A one-dimensional atom A₃BC with contact forces

The real line holds three bosons A of mass 4 and charge −1, one particle B of mass 1 and charge −1 and a fixed centre C of charge 6. H = Σpᵢ²/2mᵢ + Σgᵢⱼδ(xᵢ − xⱼ) over ten pairs (ħ = 1), with the charges' products g(AA) = 1, g(AB) = 1, g(AC) = −6 and g(BC) = −6. Is A₃BC stable, and where is the bottom E of its spectrum?

Decimal bounds, including those on the margin of stability, are rounded outwards (lower ones down, upper ones up). Percentages come from the printed bounds.

A pair of reduced mass μ has the cusp exp(−κ|x|), with κ = −μg: κ(AA) = −1 × 2 = −2, κ(AB) = −1 × 4/5 = −4/5, κ(AC) = 6 × 4 = 24 and κ(BC) = 6 × 1 = 6. So AC is bound at −½ × 24 × 6 = −72 and BC is bound at −½ × 6 × 6 = −18.

Share each particle's kinetic energy equally among its attractive pairs (one for A, one for B), which then have reduced masses μ(AC) = 4 and μ(BC) = 1. Dropping the AA and AB repulsion leaves E ≥ −Σμg²/2 = −234.

Barta: E is at least the least Hψ/ψ of any positive ψ. The product ψ of the ten cusps cancels every δ, and decays in each gap at the rate a = Σκ of the pairs spanning it. With vᵢ = −∂ᵢ ln ψ/mᵢ, the ten orderings up to reflection have
ordering | a | v | Hψ/ψ = −Σ½mv² | probability, rounded to sum to 1
AAABC | 96/5, 212/5, 348/5, 78 | −24/5, −29/5, −34/5, −42/5, 0 | −6028/25 | 0.0055
AAACB | 96/5, 212/5, 348/5, 18/5 | −24/5, −29/5, −34/5, 0, 18/5 | −5308/25 | 0.1190
AABAC | 96/5, 212/5, 246/5, 78 | −24/5, −29/5, −34/5, −36/5, 0 | −6004/25 | 0.0078
AABCA | 96/5, 212/5, 246/5, 96/5 | −24/5, −29/5, −34/5, 0, 24/5 | −4564/25 | 0.0316
AACAB | 96/5, 212/5, 122/5, 18/5 | −24/5, −29/5, 0, 26/5, 18/5 | −4348/25 | 0.3395
AACBA | 96/5, 212/5, 122/5, 96/5 | −24/5, −29/5, 0, 26/5, 24/5 | −4324/25 | 0.0636
ABAAC | 96/5, 122/5, 246/5, 78 | −24/5, −26/5, −31/5, −36/5, 0 | −6004/25 | 0.0135
ABACA | 96/5, 122/5, 246/5, 96/5 | −24/5, −26/5, −31/5, 0, 24/5 | −4564/25 | 0.0549
ACAAB | 96/5, 246/5, 122/5, 18/5 | −24/5, 0, 31/5, 26/5, 18/5 | −4588/25 | 0.2926
BAAAC | 18/5, 122/5, 246/5, 78 | −18/5, −26/5, −31/5, −36/5, 0 | −6028/25 | 0.0720
The least value, in AAABC and BAAAC, proves E ≥ −6028/25 = −241.1200. The probabilities go as 1/Πa, and averaging with their unrounded values gives E ≤ −188.6032.

The v need not be a gradient. Squaring ∂ᵢ + mᵢvᵢ proves E ≥ −max Σ½mv² whenever the separation speeds of two neighbours, before and after their exchange, add up to at least −2g: −2 for AA, −2 for AB, 12 for AC and 12 for BC. The centre C keeps v = 0. The optimum rounds to this, with v reversed and negated in mirror images.
ordering | v | Σ½mv²
AAABC | −4.05, −5.05, −6.05, −8.08, 0 | 189.6582
AAACB | −4.45, −5.45, −6.45, 0, 3.92 | 189.8982
AABAC | −4.11, −5.11, −6.47, −6.44, 0 | 189.88605
AABCA | −4.6, −5.6, −6.72, 0, 5.56 | 189.4464
AACAB | −4.98, −5.98, 0, 5.55, 3.71 | 189.60865
AACBA | −5.03, −6.03, 0, 5.28, 5.12 | 189.6916
ABAAC | −4.21, −4.81, −5.45, −6.45, 0 | 189.62625
ABACA | −4.68, −5.09, −5.97, 0, 5.55 | 189.64565
ACAAB | −5.51, 0, 6.02, 5.02, 3.43 | 189.48425
BAAAC | −3.09, −4.49, −5.49, −6.49, 0 | 189.61465
In AACAB, for instance, AA has 2 × (−1) = −2, AC has 5.98 + 6.02 = 12 with ACAAB, CA has 5.55 + 6.45 = 12 with AAACB and AB has −1.84 − 0.16 = −2 with AACBA. Hence E ≥ −189.8982.

For an upper bound, let the rate in a gap depend freely on the two groups that it separates: a = 20 for A–A₂BC, 3.7 for B–A₃C, 75.2 for C–A₃B, 43 for A₂–ABC, 24.9 for AB–A₂C, 48.9 for AC–A₂B and 68.5 for BC–A₃.
ordering | probability | v | Σ½mv² | contacts Σga
AAABC | 0.0060 | −5, −5.75, −6.375, −6.7, 0 | 219.9 | 20 + 43 + 68.5 − 451.2 = −319.7
AAACB | 0.1210 | −5, −5.75, −6.375, 0, 3.7 | 204.3 | 20 + 43 − 411 − 22.2 = −370.2
AABAC | 0.0083 | −5, −5.75, −5.9, −6.575, 0 | 220.0 | 20 + 43 + 48.9 − 451.2 = −339.3
AABCA | 0.0314 | −5, −5.75, −5.9, 0, 5 | 183.5 | 20 + 43 − 293.4 − 120 = −350.4
AACAB | 0.3328 | −5, −5.75, 0, 5.3, 3.7 | 179.2 | 20 − 258 − 149.4 + 3.7 = −383.7
AACBA | 0.0616 | −5, −5.75, 0, 4.9, 5 | 178.1 | 20 − 258 − 149.4 + 20 = −367.4
ABAAC | 0.0144 | −5, −4.9, −6, −6.575, 0 | 220.5 | 20 + 24.9 + 48.9 − 451.2 = −357.4
ABACA | 0.0541 | −5, −4.9, −6, 0, 5 | 184.0 | 20 + 24.9 − 293.4 − 120 = −368.5
ACAAB | 0.2926 | −5, 0, 6, 5.3, 3.7 | 185.0 | −120 − 293.4 + 24.9 + 3.7 = −384.8
BAAAC | 0.0778 | −3.7, −5.3, −6, −6.575, 0 | 221.5 | 3.7 + 24.9 + 48.9 − 451.2 = −373.7
The unrounded entries give E ≤ −188.8940, and sums of 3, 8 and 24 such functions, with identical particles told apart and then symmetrized, give −188.9876, −189.0873 and −189.1549 (4.0 s).

Against E ≤ −189.1549, relative gaps are 24% for shared kinetic energy, 27% for Barta and 0.24% for the unrounded v, whose bound is −189.6145 (30 ms). Dropping the AA repulsion lowers that to −222.139. Dropping the AB repulsion lowers that to −201.221. Uncertified, the optimum's multipliers (and the trial state) give probability 0.316 (0.326) to AACAB, 0.290 (0.293) to ACAAB and 0.125 (0.121) to AAACB, the trial state's three likeliest orderings, while ⟨δ⟩ is 9.75 (10.04) for AA, 3.02 (3.11) for AB, 21.88 (21.92) for AC and 3.94 (3.98) for BC.

The same bound on the fragments gives thresholds of at least −183.2535 for B + A₃C, at least −142.4015 for A + A₂BC, at least −132.7505 for AB + A₂C, at least −85.5360 for A₂ + ABC, −72 for AC + A₂B, −18 for BC + A₃ and 0 for C + A₃B. So A₃BC is stable, by at least 5.9014, or about 3.1% of |E|.